Sums of squares for a spin-½ chain of period two with XZ and X terms

Each cell n ∈ ℤ has two spins ½, with Pauli matrices (Xₙ, Yₙ, Zₙ) and (X′ₙ, Y′ₙ, Z′ₙ), and

H = Σₙ [X′ₙZₙ₊₁ − 2 XₙZ′ₙ − Xₙ].

Bound the ground-state energy per cell, e, by writing H as a constant plus squares.

Bounds are rounded outwards (lower ones down, upper ones up), but values after ≈ are rounded to the nearest. Gaps come from the printed numbers.

Term by term, e ≥ −4. Anticommuting terms do better: (X′₁Z₂ − 2X₁Z′₁)² = 5, which leaves −X₁, so e ≥ −1 − √5 ≥ −3.237.

A square A†A has a nonnegative mean, and a Pauli string's lies in [−1, 1]. Write ≃ for equality once summed over translates.
A = 3 + X′₁Z₂ − 3X₂Z′₂ has A†A = 19 + 6X′₁Z₂ − 18X₂Z′₂ ≃ 19 − 18X₁Z′₁ + 6X′₁Z₂.
B = 3 − 3X₂ + X′₁Z₂ has B†B = 19 − 18X₂ + 6X′₁Z₂ ≃ 19 − 18X₁ + 6X′₁Z₂.
The summand of H is then ≃ (1/9) A†A + (1/18) B†B − 19/6, so e ≥ −19/6 ≈ −3.1667.

A better choice:
C = 9 + 2X′₁Z₂ − 9X₂Z′₂ + 2X′₂Z₃ has C†C = 170 + 36X′₁Z₂ − 162X₂Z′₂ + 36X′₂Z₃ + 8X′₁Z₂X′₂Z₃ ≃ 170 − 162X₁Z′₁ + 72X′₁Z₂ + 8X′₁Z₂X′₂Z₃.
D = 2 − 11iX′₁Y₂ + 11X′₁Z₂ − X′₂Z₃ has D†D = 247 − 242X₂ + 44X′₁Z₂ − 4X′₂Z₃ − 22X′₁Z₂X′₂Z₃ ≃ 247 − 242X₁ + 40X′₁Z₂ − 22X′₁Z₂X′₂Z₃.
The summand of H is then ≃ 0.01159 C†C + 0.00413 D†D − 2.99041 − 0.00054 X₁ − 0.12242 X₁Z′₁ + 0.00032 X′₁Z₂ − 0.00186 X′₁Z₂X′₂Z₃, so e ≥ −2.99041 − 0.00054 − 0.12242 − 0.00032 − 0.00186 = −3.11555.

Matrix-product states of bond dimension χ give e ≤ −3.100322 (χ = 2) and −3.100323 (χ = 4 to 32). From its unrounded means, the best has ⟨C†C⟩ = 0.44 and ⟨D†D⟩ = 0.77. With their weights these contribute 0.0051 + 0.0032 = 0.0083 to its excess of about 0.0152 over −3.11555, and the leftover strings the rest. The best product state found has −3.000000, which puts the correlation energy at about 0.100323. Gaps to −3.100323 below are fractions of that.

A semidefinite program finds the best squares built from all strings, of limited length, in a window of sites (ordered 1, 1′, 2, …), with leftover terms of H bounded by their size:

most factors | most sites spanned | window | strings | e ≥ | gap | time
1 | 1 | 4 | 13 | −3.415 | 314% | 0.02 s
1 | 1 | 12 | 37 | −3.415 | 314% | 0.03 s
2 | 2 | 4 | 40 | −3.1028 | 2.5% | 0.03 s
2 | 2 | 10 | 112 | −3.10118 | 0.85% | 0.07 s
2 | 3 | 6 | 100 | −3.10056 | 0.24% | 0.07 s
3 | 3 | 4 | 112 | −3.1028 | 2.5% | 0.05 s
3 | 3 | 6 | 208 | −3.100373 | 0.050% | 0.1 s
2 | 3 | 10 | 184 | −3.10054 | 0.22% | 0.1 s
3 | 3 | 8 | 304 | −3.100328 | 0.0050% | 0.3 s
3 | 3 | 12 | 496 | −3.100325 | 0.0020% | 1 s

So −3.100325 ≤ e ≤ −3.100323. The lower bound comes from the row (3, 3, 12), by a separate certificate that is not printed.

uncertified mean | best row's optimum | trial state
X′ₙZₙ₊₁ | −0.201 | −0.201
XₙZ′ₙ | 0.960 | 0.960
Xₙ | 0.979 | 0.979
X′ₙZₙ₊₁X′ₙ₊₁Zₙ₊₂ | 0.053 | 0.053